A moment bootstrap for the extended Hubbard model on the chain at n = 1

Spin-½ electrons move on an infinite one-dimensional lattice. The bonds are j–(j+1). Each site has two bonds.

  H = Σ_bonds [−t T_ij + V q_i q_j] + Σ_sites (U/2) q_i²,

with T_ij = Σ_σ (c†_iσ c_jσ + h.c.) and q_i = n_i − 1. Here t = 1, V = 1 and U = 16. There is n = 1 electron per site, and e is the ground-state energy per site. Which families of operators raise the lower bound on e most?

Bounds on e are rounded outwards (lower ones down, upper ones up). Gaps and percentages come from the rounded bounds.

For any operators O_a, the matrix ⟨O_a† O_b⟩ is positive semidefinite. The expectation values (moments) of a ground state averaged over the symmetries of H, particle–hole included, obey this. So the least energy of all symmetric moments that do, and that have the given density, is a lower bound, which a sum of squares certifies. The equation of motion
  [c_1↑, H] = −[c_0↑ + c_2↑] + 16(n_1↓ − ½) c_1↑ + [q_0 + q_2] c_1↑
suggests which O to try.

Positive density matrices on single bonds, kept throughout, give e ≥ −0.53113. At that optimum the amplitudes g = ⟨c†_i↑ c_j↑⟩ around a site have Σg² = 2 × 0.248² ≈ 0.123, within Pauli's limit ⟨n↑⟩(1 − ⟨n↑⟩) = 0.500 × 0.500 ≈ 0.250. Operators are taken from windows: those of radius 0 to 10, counted in bonds, around the sites 0 1 2 3 4 5 6 7 hold 8, 10, 12, 14, …, 26 and 28 sites. Taking as O every c_i and c†_i in the largest window gains nothing at this precision. That optimum has Σg² = 2 × 0.248² ≈ 0.123. The site is empty, spin up, spin down or doubly occupied with probabilities 0.033, 0.467, 0.467 and 0.033, for which Cauchy–Schwarz allows 0.467(√0.033 + √0.033)² ≈ 0.062, so no state has these moments. Adding b_iσ = (2n_i,−σ − 1)c_iσ gives −0.27025.

Upper bounds come from trial states. Uncorrelated sites, filled at random so as to minimize just the on-site terms, have energy 0. A Hartree–Fock state in a doubled cell (local spins up to 0.49, hardly any net spin) gives e ≤ −0.13270. Matrix-product states of bond dimension 16, 40 and 100 give e ≤ −0.18144, −0.18153 and −0.18155. A gap is the distance from a lower bound to −0.18155, relative to the energy 0.18155 gained over the uncorrelated sites.

Each round now tries every remaining family and keeps the best. One-site operators fill the window of radius 7, and the others that of radius 6, which has 19 bonds. Here a pair i, j is a bond; l is two bonds from i; S is the spin. Adjoints and all spin components are included. The 4-site ρ is the density matrix of the sites 0 1 2 3. A ground state also has ⟨[H, O]⟩ = 0, which is tried for number-conserving O of low degree whose equation needs no new moments. Each entry is the rise of the rounded lower bound, in percent of the distance 0.08870 from −0.27025 to the upper bound, and 0 stands for anything under 0.05.
family | new moments at first | round 1 | round 2 | round 3 | round 4 | round 5 | round 6
{n_i, n_i², S_i, c†_i c_j} | 150 | 18.6 | 1.3 | 0.6 | 0.1 | 0 | 0
{c_i c_i, c_i c_j} | 56 | 0 | 0 | 0 | 0.1 | 0 | 0
q_i c_j | 72 | 29.5 | 0.3 | 0 | 0.1 | 0.1 | 0.1
S_i c_j | 98 | 69.4 | 2.8 | kept | kept | kept | kept
c†_i c_j c_j | 72 | 2.4 | 0.6 | 0.1 | 0.1 | 0.1 | kept
S_i S_j | 53 | 0 | 0 | 0 | 0 | 0 | 0
q_i q_j | 19 | 0 | 0 | 0 | 0 | 0 | 0
{c†_i b_j, b†_i b_j} | 279 | 0 | 0 | 0 | 0 | 0 | 0
S_i b_j | 98 | 69.8 | 2.0 | 1.9 | 1.0 | kept | kept
q_i b_j | 72 | 26.4 | 0.2 | 0 | 0.1 | 0.1 | 0.1
c_i c_l | 36 | 0 | 0 | 0 | 0 | 0 | 0
S_i c_l | 99 | 9.9 | 1.3 | 5.0 | kept | kept | kept
4-site ρ | 252 | 81.3 | kept | kept | kept | kept | kept
⟨[H, O]⟩ = 0 | 0 | no equations | 0 | 0 | 0 | 0 | 0
Once S_i c_j is in, the gain from S_i c_l grows from 1.3% to 5.0%. Most of what S_i b_j offered in round 1 is also supplied by 4-site ρ. Most of what S_i c_j offered in round 1 is also supplied by 4-site ρ.

In the ladder each row adds to those above it. The last columns are some uncertified means at one optimum. Sums and limits use their unrounded values.
added | moments | largest matrix | seconds for this solve alone | lower bound | gap | q_i² | T_ij | q_i q_j | S_i·S_j | Σg² | its Cauchy–Schwarz limit
bonds only | 7 | 4 | <0.1 | −0.53113 | 193% | 0.066 | 0.992 | −0.066 | −0.701 | 0.123 | 0.062
c_i | 20 | 28 | <0.1 | −0.53113 | 193% | 0.066 | 0.992 | −0.066 | −0.701 | 0.123 | 0.062
b_i | 46 | 56 | <0.1 | −0.27025 | 49% | 0.035 | 0.513 | −0.035 | −0.472 | 0.033 | 0.033
4-site ρ | 298 | 56 | 0.3 | −0.19813 | 9.1% | 0.026 | 0.392 | −0.013 | −0.483 | 0.019 | 0.025
S_i c_j | 386 | 94 | 0.4 | −0.19565 | 7.8% | 0.025 | 0.383 | −0.012 | −0.481 | 0.018 | 0.024
S_i c_l | 539 | 130 | 0.8 | −0.19125 | 5.3% | 0.025 | 0.377 | −0.012 | −0.463 | 0.018 | 0.024
S_i b_j | 755 | 168 | 2 | −0.19035 | 4.8% | 0.024 | 0.373 | −0.012 | −0.462 | 0.017 | 0.024
c†_i c_j c_j | 915 | 206 | 3 | −0.19023 | 4.8% | 0.024 | 0.373 | −0.012 | −0.461 | 0.017 | 0.024
q_i c_j | 1107 | 244 | 6 | −0.19012 | 4.7% | 0.024 | 0.373 | −0.012 | −0.461 | 0.017 | 0.024
all the others at once | 2178 | 282 | 15 | −0.18354 | 1.1% | 0.024 | 0.361 | −0.012 | −0.435 | 0.016 | 0.023
A spin with two neighbours has Σ_j S_i·S_j ≥ −1. In the row 'c_i', a site holds a spin with probability 0.934, which allows −0.934, yet the sum is −1.401. The later rows respect this to 0.01.

From the bound −0.19012 after round 6, leaving out S_i c_l costs 0.00369; 4-site ρ costs 0.00182; S_i c_j costs 0.00106; S_i b_j costs 0.00096; b_i costs 0.00031; c_i costs 0.00022; c†_i c_j c_j costs 0.00014; q_i c_j costs 0.00011.

Result: −0.18354 ≤ e ≤ −0.18155, a gap of 1.1%. The best mean-field energy found, −0.13270, is too high by 0.04885 to 0.05084.